An image state outside a dielectric in a pressing field

The image charge is 0.5, and its plane lies β = 0.5 behind the wall, so v = 0.125/(z + 0.5). In atomic units H = −½ d²/dz² + V on the continuum z > 0, with a hard wall at 0 and V = −v + 0.002z. Enclose E, the second level.

Bounds are rounded outwards (lower ones down, upper ones up), and coefficients so as to lower each tangent and raise the parabola. Gaps and percentages come from the printed numbers.

Near 0, v ≈ 0.25 − 0.5z, and far out v ≈ 0.125/z − 0.0625/z². Since V ≥ −0.125/z, the Coulomb level with one node, n = 2, gives E ≥ −0.125²/(2·2²) = −1/512. V is convex in 1/z, so it lies above its tangent at z = 11, 0.04352 − 0.3564/z. Hence E ≥ 0.04352 − 0.3564²/(2·2²) ≥ 0.02764. V is concave in z², so it lies below the parabola 0.00639 + 0.00007083z² that touches at z = 17. Its frequency is ω = √0.00014166, so E ≤ 0.00639 + 3.5ω ≤ 0.04805.

Some values, each from the unrounded v:
z | z·v | V | tangent | parabola
0.5 | 0.0625 | −0.124 | −0.669 | 0.00641
2 | 0.100 | −0.0460 | −0.135 | 0.00667
4 | 0.111 | −0.0198 | −0.0456 | 0.00752
8 | 0.118 | 0.00129 | −0.00103 | 0.0109
10 | 0.119 | 0.00810 | 0.00788 | 0.0135
20 | 0.122 | 0.0339 | 0.0257 | 0.0347
40 | 0.123 | 0.0769 | 0.0346 | 0.120
80 | 0.124 | 0.158 | 0.0391 | 0.460

Temple's E ≥ ⟨H⟩ − variance/(ρ − ⟨H⟩) needs a floor ρ under all but two levels. The tangent at z = 16, with n = 3, gives 0.06377 − 0.6296²/(2·3²) ≥ 0.04174. Counting nodes in a staircase below V gives ρ = 0.0601.

Lehmann's and Ritz's bounds from z (1 + αz)exp(−αz), with a geometric sequence of α chosen afresh in each row. The moments (uncertified) are Ritz's, and the variance is that of the mixture with the highest Temple bound. Gaps are relative to the last ⟨v⟩.
functions | first α | ratio | ⟨z⟩ | ⟨v⟩ | variance | lower | upper | gap/⟨v⟩ | seconds, given the α
2 | 0.2 | 1.2 | 17.3 | 0.0112 | 4.6e-5 | 0.0391 | 0.0417 | 0.22 | 0.02
3 | 0.15 | 1.2 | 16.1 | 0.0118 | 3.1e-5 | 0.0397 | 0.0410 | 0.11 | 0.02
4 | 0.3 | 1.2 | 14.8 | 0.0122 | 2.4e-5 | 0.03988 | 0.04073 | 0.073 | 0.02
6 | 0.3 | 1.2 | 15.6 | 0.0116 | 6.7e-7 | 0.040411 | 0.040443 | 0.0028 | 0.03
9 | 0.2 | 1.2 | 15.6 | 0.0116 | 1.3e-7 | 0.0404264 | 0.0404319 | 4.7e-4 | 0.05
13 | 0.2 | 1.2 | 15.6 | 0.0116 | 2.0e-9 | 0.040431500 | 0.040431581 | 7.0e-6 | 0.06
18 | 0.09 | 1.2 | 15.6 | 0.0116 | 7.6e-11 | 0.0404315625 | 0.0404315664 | 3.4e-7 | 0.09

So 0.0404315625 ≤ E ≤ 0.0404315664. Half of the variance comes from z < 17 with two functions, and from z < 2.0 with 18. Relative to ⟨v⟩, the earlier lower bounds fall short of the best upper one by 365% (Coulomb) and 110% (tangent).

Varying β:
β | tangent | parabola | lower | upper
0.175 | 0.02733 | 0.04793 | 0.039611 | 0.039613
0.35 | 0.0275 | 0.04799 | 0.040086 | 0.040087
0.5 | 0.02764 | 0.04805 | 0.040431 | 0.040432
0.7 | 0.02782 | 0.04813 | 0.040830 | 0.040831
1.4 | 0.02837 | 0.0484 | 0.041901 | 0.041902